28 free fermions in a decomino

· A B ·
· C D E
F G H ·
I J · ·

A to J are unit squares. Spinless fermions fill the lowest 28 levels λₙ of the continuum −∇² in their union, which has hard walls. Bound each level and the total energy. Which level is sin πx sin πy?

Bounds are rounded outwards (lower ones down, upper ones up). Gaps and percentages come from the printed bounds.

With area 10, the Li–Yau bound on the sum is 2π×28²/10 ≥ 492.6. Cutting the region into rectangles, and freeing each side that isn't entirely wall, lowers every level. A rectangle's levels are π² times the sum of (half-waves/length)² along x and y:

piece | size | hard on | levels/π²
ABCD | 2×2 | left, top | (1/4)² + (1/4)² = 1/8; (1/4)² + (3/4)² = 5/8; (3/4)² + (1/4)² = 5/8; (3/4)² + (3/4)² = 9/8; (1/4)² + (5/4)² = 13/8; (5/4)² + (1/4)² = 13/8; (3/4)² + (5/4)² = 17/8; (5/4)² + (3/4)² = 17/8; (1/4)² + (7/4)² = 25/8; (5/4)² + (5/4)² = 25/8; (7/4)² + (1/4)² = 25/8; (3/4)² + (7/4)² = 29/8; (7/4)² + (3/4)² = 29/8; too high: (5/4)² + (7/4)² = 37/8
E | 1×1 | right, bottom, top | (1/2)² + 1 = 5/4; (3/2)² + 1 = 13/4; too high: (1/2)² + 2² = 17/4
FGIJ | 2×2 | left, bottom | (1/4)² + (1/4)² = 1/8; (1/4)² + (3/4)² = 5/8; (3/4)² + (1/4)² = 5/8; (3/4)² + (3/4)² = 9/8; (1/4)² + (5/4)² = 13/8; (5/4)² + (1/4)² = 13/8; (3/4)² + (5/4)² = 17/8; (5/4)² + (3/4)² = 17/8; (1/4)² + (7/4)² = 25/8; (5/4)² + (5/4)² = 25/8; (7/4)² + (1/4)² = 25/8; (3/4)² + (7/4)² = 29/8; (7/4)² + (3/4)² = 29/8; too high: (5/4)² + (7/4)² = 37/8
H | 1×1 | right, bottom | (1/2)² + (1/2)² = 1/2; (1/2)² + (3/2)² = 5/2; (3/2)² + (1/2)² = 5/2; too high: (3/2)² + (3/2)² = 9/2

Hard partitions raise every level:

piece | size | levels/π²
ABCD, FGIJ | 2×2 | (1/2)² + (1/2)² = 1/2; (1/2)² + 1 = 5/4; 1 + (1/2)² = 5/4; 1 + 1 = 2; (1/2)² + (3/2)² = 5/2; (3/2)² + (1/2)² = 5/2; 1 + (3/2)² = 13/4; (3/2)² + 1 = 13/4; (1/2)² + 2² = 17/4; 2² + (1/2)² = 17/4; (3/2)² + (3/2)² = 9/2; 1 + 2² = 5; 2² + 1 = 5; too high: (3/2)² + 2² = 25/4
E, H | 1×1 | 1 + 1 = 2; 1 + 2² = 5; 2² + 1 = 5; too high: 2² + 2² = 8

Crouzeix–Raviart levels μₙ on triangles of diameter at most h give 1/λₙ ≤ 1/μₙ + (0.1893h)² (Liu). This proves λ₃₁ ≥ 48.4, which lets the Lehmann–Goerisch method turn 30 piecewise polynomial Ritz functions into lower bounds. Level by level, there are four lower bounds and two upper ones:

n | ≥ cut | ≥ enclosing 4×4 box | ≥ Liu | ≥ Lehmann | ≤ Ritz | ≤ partitioned
1 | 1.23 | 1.23 | 2.97 | 2.9933 | 2.9934 | 4.94
2 | 1.23 | 3.08 | 4.54 | 4.5682 | 4.5683 | 4.94
3 | 4.93 | 3.08 | 6.95 | 6.9777 | 6.9778 | 12.34
4 | 6.16 | 4.93 | 8.92 | 9.0113 | 9.0114 | 12.34
5 | 6.16 | 6.16 | 11.30 | 11.3759 | 11.3761 | 12.34
6 | 6.16 | 6.16 | 11.90 | 11.9880 | 11.9881 | 12.34
7 | 6.16 | 8.01 | 12.86 | 12.9401 | 12.9402 | 19.74
8 | 11.10 | 8.01 | 14.45 | 14.5508 | 14.5509 | 19.74
9 | 11.10 | 10.48 | 16.16 | 16.2688 | 16.2689 | 19.74
10 | 12.33 | 10.48 | 19.15 | 19.3652 | 19.3654 | 19.74
11 | 16.03 | 11.10 | 19.60 | 19.7392 | 19.7393 | 24.68
12 | 16.03 | 12.33 | 21.39 | 21.6402 | 21.6403 | 24.68
13 | 16.03 | 12.33 | 22.46 | 22.6987 | 22.6988 | 24.68
14 | 16.03 | 15.42 | 23.45 | 23.7294 | 23.7296 | 24.68
15 | 20.97 | 15.42 | 25.54 | 25.8899 | 25.8901 | 32.08
16 | 20.97 | 16.03 | 27.23 | 27.5317 | 27.5320 | 32.08
17 | 20.97 | 16.03 | 28.32 | 28.6712 | 28.6716 | 32.08
18 | 20.97 | 17.88 | 28.96 | 29.3387 | 29.3391 | 32.08
19 | 24.67 | 17.88 | 32.43 | 32.8589 | 32.8597 | 41.95
20 | 24.67 | 19.73 | 32.54 | 32.9943 | 32.9951 | 41.95
21 | 30.84 | 20.97 | 34.10 | 34.6068 | 34.6079 | 41.95
22 | 30.84 | 20.97 | 36.82 | 37.5205 | 37.5225 | 41.95
23 | 30.84 | 22.82 | 37.06 | 37.6721 | 37.6743 | 44.42
24 | 30.84 | 22.82 | 39.96 | 40.7612 | 40.7652 | 44.42
25 | 30.84 | 24.67 | 40.28 | 41.0745 | 41.0795 | 49.35
26 | 30.84 | 24.67 | 41.08 | 41.8854 | 41.8894 | 49.35
27 | 32.07 | 25.29 | 42.51 | 43.3066 | 43.3141 | 49.35
28 | 35.77 | 25.29 | 43.49 | 44.3338 | 44.3427 | 49.35

Below, bracketing sums the cut and partitioned columns, and the finer Liu row and the last row sum theirs. The other rows are separate runs. Rows with a polynomial degree use Lehmann–Goerisch and Ritz, on meshes that are plain or graded towards the re-entrant corners. Liu's totals are compared with the last upper bound.

method | size | total ≥ | total ≤ | gap/upper | time
bracketing | 4 and 4 pieces | 516 | 820 | 37% | –
Liu, h = 0.35 | 448 edges | 573.1 | – | 18% | 60 ms
Liu, h = 0.088 | 7552 edges | 686.4 | – | 1.4% | 1.2 s
degree 2 | 129 functions | no bound, as Ritz value 30 is 53.36 | 746.7 | – | 9 ms
degree 3 | 313 functions | 646 | 702 | 8.0% | 40 ms
degree 3, graded | 721 functions | 667 | 700 | 4.7% | 70 ms
degree 5, graded | 3241 functions | 696.292 | 696.332 | 0.0057% | 0.3 s

The function sin πx sin πy vanishes on every grid line, so 2π² = 19.739… is an exact level. Only the enclosure of λ₁₁ contains it, so it is that level, and simple. It has 10 nodal domains, where Courant's theorem allows 11.